Rydberg blockade on an 18-site patch of the square lattice, at detuning Δ = 0

18 atoms sit on a square grid of spacing 1 (dots are empty):
  .  .  1  2  .
  .  3  4  5  .
  6  7  8  9 10
 11 12 13 14 15
  .  . 16 17 18
A radius of 2.1 blockades 64 pairs. No such pair may be doubly excited. In units of half the Rabi frequency, H = −Σ σˣᵢ − Δk on the allowed configurations, where k counts excited atoms and Δ = 0. Bound the lowest energy E₀.

Bounds, including those on Hψ/ψ, ⟨k⟩ and the cliques' levels, are rounded outwards (lower ones down, upper ones up). Widths come from the printed bounds.

Keeping the blockade only inside the cliques {1,3,4,5,8}, {2,9}, {6,7,11,12}, {10,15,18}, {13,14,16,17} enlarges the space, which can only lower the energy. Each clique is then a superatom whose drive grows as √size, with lowest level −√5 > −2.237, −√4 = −2, −√3 > −1.733 and −√2 > −1.415, so E₀ ≥ −2.237 − 2×2 − 1.733 − 1.415 = −9.385.

Off-diagonal elements are ≤ 0, so E₀ ≥ min Hψ/ψ for any ψ > 0 (Barta). The N(k) configurations with k excitations leave at most F(k) atoms free to be excited. Take ψ = 0.53ᵏ. Then Hψ/ψ (last column) is lowest for an excited set that leaves the most free:
k | N | such a set | its free atoms | F | −k/0.53 − 0.53F ≥
0 | 1 | {} | {1…18} | 18 | −9.54
1 | 18 | {2} | {3,6,7,8,10…18} | 13 | −8.78
2 | 89 | {1,6} | {9,10,13…18} | 8 | −8.02
3 | 144 | {2,3,11} | {10,14…18} | 6 | −8.85
4 | 59 | {2,3,10,11} | {16,17} | 2 | −8.61
5 | 3 | {2,3,10,11,16} | {} | 0 | −9.44
So this ψ gives E₀ ≥ −9.54. From above, ψ = 0.45ᵏ weights the rows by N×0.2025ᵏ ≈ 1, 3.65, 3.65, 1.20, 0.0992, 0.00102. The unrounded weights give ⟨k⟩ ≥ 1.557, so E₀ ≤ −(2/0.45)⟨k⟩ ≤ −6.92.

Now let ψ be any function of k. Barta gives E₀ ≥ −8.56 if every ratio r(k) = ψ(k+1)/ψ(k) has F(k)r(k) ≤ 8.56 − k/r(k−1). Rounding each down:
  r(0) = 8.56/18 → 0.4755
  r(1) = (8.56 − 1/0.4755)/13 → 0.4966
  r(2) = (8.56 − 2/0.4966)/8 → 0.5665
  r(3) = (8.56 − 3/0.5665)/6 → 0.544
  r(4) = (8.56 − 4/0.544)/2 → 0.6035
and finally 8.56 − 5/0.6035 ≈ 0.27 ≥ 0. This is a tridiagonal eigenproblem with squared off-diagonals (k+1)F(k) = 18, 26, 24, 24, 10. Rayleigh's upper bound replaces F(k) by its mean (k+1)N(k+1)/N(k), giving 18, 2²×89/18 ≈ 19.8, 3²×144/89 ≈ 14.6, 4²×59/144 ≈ 6.56, 5²×3/59 ≈ 1.27.

Or each excited atom brings its own factor:
atoms | neighbours | factor | true occupation ≈
2, 11 | 2: {1,4,5,9} | 0.64 | 0.20
1, 6 | 1: {2,3,4,5,8} | 0.48 | 0.12
18 | 18: {10,14,15,16,17} | 0.54 | 0.08
10, 16 | 10: {5,8,9,14,15,18} | 0.54 | 0.16
15, 17 | 15: {9,10,13,14,17,18} | 0.54 | 0.11
3 | 3: {1,4…8,12} | 0.58 | 0.11
4, 7 | 4: {1,2,3,5,7,8,9,13} | 0.36 | 0.06
5, 12 | 5: {1,2,3,4,8,9,10,14} | 0.48 | 0.04
9, 13 | 9: {2,4,5,7,8,10,13,14,15,17} | 0.4 | 0.04
14 | 14: {5,8,9,10,12,13,15,16,17,18} | 0.27 | 0.03
8 | 8: {1,3…7,9,10,12,13,14,16} | 0.28 | 0.02
Of the 314 configurations, none is worse than the first of these three:
  {5,7,15,16} excited, none free: −1/0.48 − 1/0.36 − 2/0.54 ≥ −8.565
  {4,6,14} excited, none free: −1/0.36 − 1/0.48 − 1/0.27 ≥ −8.565
  {4,6,15,16} excited, none free: −1/0.36 − 1/0.48 − 2/0.54 ≥ −8.565
So E₀ ≥ −8.565, against −9.54 with one factor.

Barta's and Rayleigh's bounds, each optimized separately, with parameters counted after symmetry and widths relative to the 7.1503 that driving provably gains:
  ψ(k), from the two tridiagonal eigenvalues (5 parameters): [−8.5547, −6.9571], 22%
  a factor per excited atom (11 parameters): [−8.5472, −7.1123], 20%
  × a function of k (15 parameters): [−7.8618, −7.1259], 10%
  × a factor per free atom (26 parameters): [−7.2616, −7.1490], 1.6%
  × pair factors at distance 2 in the blockade graph (57 parameters, 0.1 s): [−7.1981, −7.1498], 0.68%
  eigenvector (all 314 configurations): [−7.1504, −7.1503]

Elsewhere ψ(k) gives [−3.61, −3.32] at Δ = −4, [−14.52, −11.46] at Δ = 2 and [−100.51, −100.06] at Δ = 20. For large Δ the ends approach −5Δ − 10/Δ and −5Δ − 1.27/Δ.